Grand potential of free fermions on the Lieb lattice at T = 1/2

The infinite Lieb lattice has sites A, B and C in each cell (r₁,r₂). The bonds are A–B, A–B(−1,0), A–C, A–C(0,−1) and their translates, where a bare letter means cell 0. Spinless fermions hop with the one-particle matrix h, whose elements are −1 on every bond, with site energies 1 measured from the chemical potential. With Boltzmann's constant 1, bound W = 1/2 − T ln 2 − Ω, where Ω is the grand potential per site.

Bounds are rounded outwards (lower ones down, upper ones up), and the gaps between them come from the printed numbers.

Over h's eigenvalues ε, Ω = ⟨ε⟩/2 − T⟨ln 2cosh(ε/2T)⟩. So W is the mean of g(x) = (1/2) ln cosh(√x) over the spectrum of x = h². As a sum of T ln(1 + x/ν²) over Matsubara frequencies ν, g has derivatives of alternating sign. The absolute entries of h map the site weights (3, 2, 2) to (11, 8, 8), at most 4 times as much, so x ≤ 16.

Summing the squares in a row of hᵏ gives the diagonal of h²ᵏ.
At A, h²: 5×1² = 5; h⁴: 5² + 4×2² + 4×1² = 45; h⁶: 13² + 4×8² + 4×3² + 12×1² = 473; h⁸: 45² + 4×24² + 4×14² + 12×4² + 4×2² + 4×1² = 5325.
At B and C, h²: 3×1² = 3; h⁴: 3² + 2×2² + 6×1² = 23; h⁶: 2×8² + 7² + 6×3² + 6×1² = 237; h⁸: 2×24² + 23² + 6×12² + 6×4² + 2×2² + 14×1² = 2663.

For k = 0, 1, …, the moments mₖ = ⟨xᵏ⟩ begin 1, 11/3, 91/3, 947/3, 10651/3, 125251/3, 1521667/3, 18964859/3. The means of (16 − x)xᵏ begin 37/3, 85/3, 509/3, 4501/3, 15055, 160783.

A Gauss, Radau or Lobatto rule replaces the spectrum by a few weighted nodes with the same moments up to order K, fixing none, one or both ends of x's range as nodes. The others are the roots of a polynomial that is orthogonal under the weight which vanishes at those ends. The rule integrates a Hermite interpolant of g, whose remainder has one sign, so rules with a node at 0 give lower bounds and the others upper bounds.
K = 1: Lobatto gives (37/48) g(0) + (11/48) g(16), so W ≥ 0.378.
   Gauss gives g(11/3), so W ≤ 0.622.
K = 2: Radau gives (152/273) g(0) + (121/273) g(91/11), so W ≥ 0.484.
   Radau gives 0.9001 g(85/37) + (152/1521) g(16) ≈ 0.3914 + 0.1653, so W ≤ 0.557.
K = 3: Lobatto gives 0.4751 g(0) + 0.4726 g(509/85) + (89/1702) g(16) ≈ 0 + 0.416 + 0.086, so W ≥ 0.502.
   Gauss, from the roots of 19x² − 230x + 267, gives 0.7510 g(1.301) + 0.2490 g(10.80) ≈ 0.205 + 0.323, so W ≤ 0.528.
K = 4: Radau, from the roots of 89x² − 1291x + 3018, gives (164/503) g(0) + 0.47823 g(2.9293) + 0.19573 g(11.576) ≈ 0 + 0.2512 + 0.2652, so W ≥ 0.5164.
   Radau, from the roots of 1451x² − 15409x + 15438, gives 0.7124 g(1.120) + 0.2666 g(9.500) + 0.02103 g(16) ≈ 0.1706 + 0.3187 + 0.0348, so W ≤ 0.5241.
K = 5: Lobatto, from the roots of 249x² − 3121x + 5504, gives 0.2464 g(0) + 0.5132 g(2.123) + 0.2271 g(10.41) + 0.01331 g(16) ≈ 0 + 0.2096 + 0.2878 + 0.0220, so W ≥ 0.5194.
   Gauss, from the roots of 1107x³ − 22861x² + 119894x − 95604, gives 0.6665 g(0.9675) + 0.21406 g(7.0847) + 0.119475 g(12.5991) ≈ 0.14042 + 0.21122 + 0.17068, so W ≤ 0.5224.
K = 6: Radau, from the roots of 95604x³ − 2202765x² + 13667755x − 16002314, gives 0.1578 g(0) + 0.55426 g(1.5175) + 0.20209 g(8.4144) + 0.085829 g(13.109) ≈ 0 + 0.17193 + 0.22337 + 0.12566, so W ≥ 0.52096.
   Radau, from the roots of 504556x³ − 9178419x² + 41463781x − 30367910, gives 0.641088 g(0.904485) + 0.187827 g(5.78615) + 0.163870 g(11.5004) + 0.00721469 g(16) ≈ 0.12726 + 0.16157 + 0.22116 + 0.01193, so W ≤ 0.52192.

Gaps are relative to the last row's midpoint, W ≈ 0.521, and some odd K are skipped.
K | W ≥ | W ≤ | gap/W
6 | 0.52096 | 0.52192 | 0.18%
7 | 0.52122 | 0.52161 | 0.075%
8 | 0.52138 | 0.52154 | 0.031%
10 | 0.521441 | 0.521468 | 0.0052%
12 | 0.5214497 | 0.5214542 | 0.00086%
14 | 0.52145095 | 0.52145170 | 0.00014%
15 | 0.52145110 | 0.52145142 | 6.1×10⁻⁵%
These rules and 20 exact moments took 0.1 s. The high-temperature series begins 11/12 − 91/72 + 947/270 − 181067/15120 ≈ −8.815, with growing terms. At K = 8, knowing only x ≤ 32 gives W ≤ 0.52158, and having no ceiling W ≤ 0.52161, which multiply the gap by 1.3 and 1.4.

The derivatives of ½√x tanh(√x/2T) and of √x alternate too. At K = 15, the first gives the energy −0.2370960 ≤ ⟨H − μN⟩ ≤ −0.2370921 per site, hence for the entropy s = (⟨H − μN⟩ − Ω)/T, 0.2618573 ≤ s ≤ 0.2618659. The second gives −0.3162 ≤ Ω ≤ −0.3110 at T = 0.